Diamagnetism and the Landau bound combined

(a) A particle in the plane has H = Π² + V, where Π = p − A and ħ = 2m = 1. The field curl A is B = 4, and V = r⁴/2 + 3r². Enclose its lowest energy E₀ over all angular momenta.
(b) As in (a), with V = r⁴ + 3r².
(c) As in (a), with V = 3r⁴ + 3r².

Bounds are rounded outwards (lower ones down, upper ones up). Gaps and percentages come from the rounded numbers as printed.

(a) As [Π₁, Π₂] = iB, Π² − B is a square. By the diamagnetic inequality also Π² ≥ div W − W² for any radial field W, with div W = W′ + W/r. Mixing them in shares θ and 1 − θ gives H ≥ U = V + θB + (1 − θ)(div W − W²).

θ = 1 has U = r⁴/2 + 3r² + 4, and so E₀ ≥ 4.

θ = 0 with W = r²/5 + 9r/5 has
  U = r⁴/2 + 3r² + (−r⁴/25 − 18r³/25 − 81r²/25 + 3r/5 + 18/5) = 23r⁴/50 − 18r³/25 − 6r²/25 + 3r/5 + 18/5
  U − 18/5 = 23r⁴/50 − 18r³/25 − 6r²/25 + 3r/5 = r(r − 4/3)²(23r/50 + 1229/4575) + (363/1525)r(r − 71/99)² ≥ 0
so E₀ ≥ 18/5 = 3.6.

θ = 3/4 with W = r²/4 + 7r/2 has
  U = r⁴/2 + 3r² + (3/4)·4 + (1/4)(−r⁴/16 − 7r³/4 − 49r²/4 + 3r/4 + 7) = 31r⁴/64 − 7r³/16 − r²/16 + 3r/16 + 19/4
  U − 19/4 = 31r⁴/64 − 7r³/16 − r²/16 + 3r/16 = r(r − 1)²(31r/64 + 37/256) + (99/256)r(r − 1/3)² ≥ 0
so E₀ ≥ 19/4 = 4.75.

Upper bound. Take A azimuthal, of size 2r. Radial states see the potential r⁴/2 + 7r². The state ψ = e^(−ar²/2) has ⟨rⁿ⁺²⟩/⟨rⁿ⟩ = (n + 2)/(2a), and kinetic energy a. So ⟨H⟩ = a + 1/a² + 7/a, which has a minimum near a = 2.78, and a = 3 gives E₀ ≤ 3 + 1/9 + 7/3 = 49/9 < 5.445.

So 4.750 ≤ E₀ ≤ 5.445, a gap of 16% of ⟨Π²⟩ (4.22). Numerically (uncertified) E₀ ≈ 5.4267. On the same scale the lower bounds 4.000, 3.600 and 4.750 miss it by 34%, 43% and 16%, and the upper by 0.43%.

(b) θ = 1 has U = r⁴ + 3r² + 4, and so E₀ ≥ 4.

θ = 0 with W = 2r has
  U = r⁴ + 3r² + (4 − 4r²) = r⁴ − r² + 4
  U − 15/4 = r⁴ − r² + 1/4 = (r² − 1/2)² ≥ 0
so E₀ ≥ 15/4 = 3.75.

θ = 3/4 with W = r²/3 + 11r/3 has
  U = r⁴ + 3r² + (3/4)·4 + (1/4)(−r⁴/9 − 22r³/9 − 121r²/9 + r + 22/3) = 35r⁴/36 − 11r³/18 − 13r²/36 + r/4 + 29/6
  U − 24/5 = 35r⁴/36 − 11r³/18 − 13r²/36 + r/4 + 1/30 = (r − 2/3)²(35r²/36 + 37r/54 + 3/40) + 49r²/1080 + 221r/4860 ≥ 0
so E₀ ≥ 24/5 = 4.8.

Upper bound. Take A azimuthal, of size 2r. Radial states see the potential r⁴ + 7r². The state ψ = e^(−ar²/2) has ⟨rⁿ⁺²⟩/⟨rⁿ⟩ = (n + 2)/(2a), and kinetic energy a. So ⟨H⟩ = a + 2/a² + 7/a, which has a minimum near a = 2.90, and a = 3 gives E₀ ≤ 3 + 2/9 + 7/3 = 50/9 < 5.556.

So 4.800 ≤ E₀ ≤ 5.556, a gap of 18% of ⟨Π²⟩ (4.28). Numerically (uncertified) E₀ ≈ 5.5493. On the same scale the lower bounds 4.000, 3.750 and 4.800 miss it by 36%, 42% and 18%, and the upper by 0.16%.

(c) θ = 1 has U = 3r⁴ + 3r² + 4, and so E₀ ≥ 4.

θ = 0 with W = r²/3 + 7r/3 has
  U = 3r⁴ + 3r² + (−r⁴/9 − 14r³/9 − 49r²/9 + r + 14/3) = 26r⁴/9 − 14r³/9 − 22r²/9 + r + 14/3
  U − 17/4 = 26r⁴/9 − 14r³/9 − 22r²/9 + r + 5/12 = (r − 4/5)²(26r²/9 + 46r/15 + 46/75) + 7r/375 + 181/7500 ≥ 0
so E₀ ≥ 17/4 = 4.25.

θ = 2/3 with W = r²/2 + 7r/2 has
  U = 3r⁴ + 3r² + (2/3)·4 + (1/3)(−r⁴/4 − 7r³/2 − 49r²/4 + 3r/2 + 7) = 35r⁴/12 − 7r³/6 − 13r²/12 + r/2 + 5
  U − 5 = 35r⁴/12 − 7r³/6 − 13r²/12 + r/2 = r(r − 1/2)²(35r/12 + 55/32) + (1/32)r(r − 3/2)² ≥ 0
so E₀ ≥ 5.

Upper bound. Take A azimuthal, of size 2r. Radial states see the potential 3r⁴ + 7r². The state ψ = e^(−ar²/2) has ⟨rⁿ⁺²⟩/⟨rⁿ⟩ = (n + 2)/(2a), and kinetic energy a. So ⟨H⟩ = a + 6/a² + 7/a, which has a minimum near a = 3.27, and a = 3 gives E₀ ≤ 3 + 2/3 + 7/3 = 6.

So 5.00 ≤ E₀ ≤ 6.00, a gap of 22% of ⟨Π²⟩ (4.49). Numerically (uncertified) E₀ ≈ 5.961. On the same scale the lower bounds 4.00, 4.25 and 5.00 miss it by 44%, 38% and 21%, and the upper by 0.87%.